The ground-state spin of Mn₁₅ as a ring of 15 with third-neighbour bonds

All 15 sites are Mn³⁺ (s = 2). H = Σ J Sᵢ·Sⱼ over 30 bonds (model values, cm⁻¹):
J = 20 on 1–2, 1–15, 2–3, 3–4, 4–5, 5–6, 6–7, 7–8, 8–9, 9–10, 10–11, 11–12, 12–13, 13–14, 14–15
J = 10 on 1–4, 1–13, 2–5, 2–14, 3–6, 3–15, 4–7, 5–8, 6–9, 7–10, 8–11, 9–12, 10–13, 11–14, 12–15
Without diagonalizing, which total spin from 0 to 30 has the least energy E(S)? M is the total Sᶻ.

Bounds are rounded outwards (lower ones down, upper ones up). Differences and the percentage come from the printed bounds.

Lieb–Mattis fails on the loop 1–4–7–10–13–1, with its 5 antiferromagnetic bonds. A best collinear state turns 2, 4, 6, 8, 10, 12, 14 down and frustrates 1–13, 1–15, 2–14, 3–15, for an energy −1800 + 2×200 = −1400 and |M| = 2.

S(A) sums the spins on the sites A, and a ⊗ b → c gives the sizes of two spins and of their sum. In a coupled state Sᵢ acts as gᵢS(A) (projection theorem), with g = 1 at first. Joining A to B adds the energy K times the product S(A)·S(B), where K = Σ J gᵢgⱼ over the bonds between them:
  Align S(1,3) to 4: g = 1/2.
  Align S(2,4,6) to 6: g = 1/3.
  Align S(5,7,9) to 6: g = 1/3.
  Align S(11,13,15) to 6: g = 1/3.
  Align S(12,14) to 4: g = 1/2.
  S(11,13,15) with S(12,14), 6 ⊗ 4 → 2: product (6 − 42 − 20)/2 = −28, K = 4×20×(1/3)×(1/2) + 2×10×(1/3)×(1/2) = 50/3, energy −1400/3; g scales by (42 − 28)/6 = 7/3 and −4/3.
  S₁₀ with S(11…15), 2 ⊗ 2 → 2: product (6 − 6 − 6)/2 = −3, K = 20×(7/9) + 10×(7/9) = 70/3, energy −70; g scales by 1/2 and 1/2.
  S(5,7,9) with S₈, 6 ⊗ 2 → 4: product (20 − 42 − 6)/2 = −14, K = 10×(1/3) + 2×20×(1/3) = 50/3, energy −700/3; g scales by (42 − 14)/20 = 7/5 and −2/5.
  S(1,3) with S(5,7,8,9), 4 ⊗ 4 → 8: product (72 − 20 − 20)/2 = 16, K = 0, energy 0; g scales by 1/2 and 1/2.
  S(1,3,5,7,8,9) with S(10…15), 8 ⊗ 2 → 6: product (42 − 72 − 6)/2 = −18, K = 2×10×(1/4)×(7/18) + 20×(1/4)×(7/18) + 10×(7/30)×(1/2) + 10×(−1/5)×(7/18) + 20×(7/30)×(1/2) + 10×(−1/3)×(7/30) = 35/6, energy −105; g scales by (72 − 18)/42 = 9/7 and −2/7.
  S(1,3,5,7…15) with S(2,4,6), 6 ⊗ 6 → 0: product (0 − 42 − 42)/2 = −42, K = 3×20×(9/28)×(1/3) + 2×10×(9/28)×(1/3) + 3×10×(3/10)×(1/3) + 3×20×(3/10)×(1/3) + 10×(2/21)×(1/3) = 161/9, energy −2254/3.
So min E ≤ −1400/3 − 70 − 700/3 − 105 − 2254/3 = −4879/3, with S = 0. A matrix-product state certifies E(0) ≤ −1882.9. Any sector with a lower bound above that is out.

Split H − 90M into solvable pieces and their symmetry images, whose minima add up to a lower bound. M′ is a piece's own M:
  5 S(1,3)·S(2,4) − 15M′ is least at 4 ⊗ 4 → 2: 5×(−17) − 15×2 = −115 [15 images]
  2.5 S(1,3)·S(4,15) − 7.5M′ is least at 4 ⊗ 4 → 2: 2.5×(−17) − 7.5×2 = −57.5 [15 images]
Bonds in several pieces get their full J: 3×5 + 2×2.5 = 20 on 1–2; 5 + 2×2.5 = 10 on 1–4 (and bonds equivalent by symmetry). The pieces' fields total 4×15 + 4×7.5 = 90 on every site. The sum is −15×115 − 15×57.5 = −2587.5, so at M = S, E(S) ≥ −2587.5 + 90S. That reaches −1882.9 at S ≈ 7.83, and excludes S ≥ 8.

A moment bound minimizes ⟨H⟩ requiring only ⟨O†O⟩ ≥ 0 for spin polynomials O of a given degree (at degree 3, scalars and vectors on connected sites), and that S² acts as S(S+1) in the moments used. Optimality adds two facts about a sector's lowest state: ⟨[H, Sᵢ·Sⱼ×Sₖ]⟩ = 0, and ⟨[O, [H, O]]⟩ ≥ 0 for O = Σ c Sᵢ·Sⱼ. Certified bounds on E(S) (costs are for S = 0), with a dash where one wasn't run:
S | multiplets | degree 1 (7 moments, <0.1 s) ≥ | degree 2 (231, 0.3 s) ≥ | + optimality (231, 0.6 s) ≥ | + degree 3 (1887, 11 s) ≥ | trial ≤
0 | 3.5×10⁷ | −2488.8 | −1899.0 | −1894.9 | −1884.5 | −1882.9
1 | 1.0×10⁸ | −2481.1 | −1892.0 | −1887.2 | −1877.1 | −1870.7
2 | 1.6×10⁸ | −2465.8 | −1877.2 | – | – | –
3 | 2.0×10⁸ | −2442.7 | −1854.3 | – | – | –
4 | 2.3×10⁸ | −2412.0 | −1823.1 | – | – | –
5 | 2.4×10⁸ | −2373.5 | −1783.6 | – | – | –
6 | 2.3×10⁸ | −2327.4 | −1735.9 | – | – | –
7 | 2.2×10⁸ | −2273.6 | −1680.0 | – | – | –
The spins not listed are already excluded.

Degree 1 removes none; degree 2 removes S = 2 to 7; optimality removes none; degree 3 removes S = 1. E(0) is enclosed to 1.6 cm⁻¹ (0.085% of 1882.9). So the ground state has S = 0, and not the collinear 2. The lowest level of another spin lies between −1877.2 + 1882.9 = 5.7 and −1870.7 + 1884.5 = 13.8 cm⁻¹ higher.

Uncertified, symmetrized ⟨Sᵢ·Sⱼ⟩ at S = 0 in the last relaxation (trial state in brackets), for one bond of each symmetry class: −4.59 (−4.59) on 1–2, −3.39 (−3.38) on 1–4.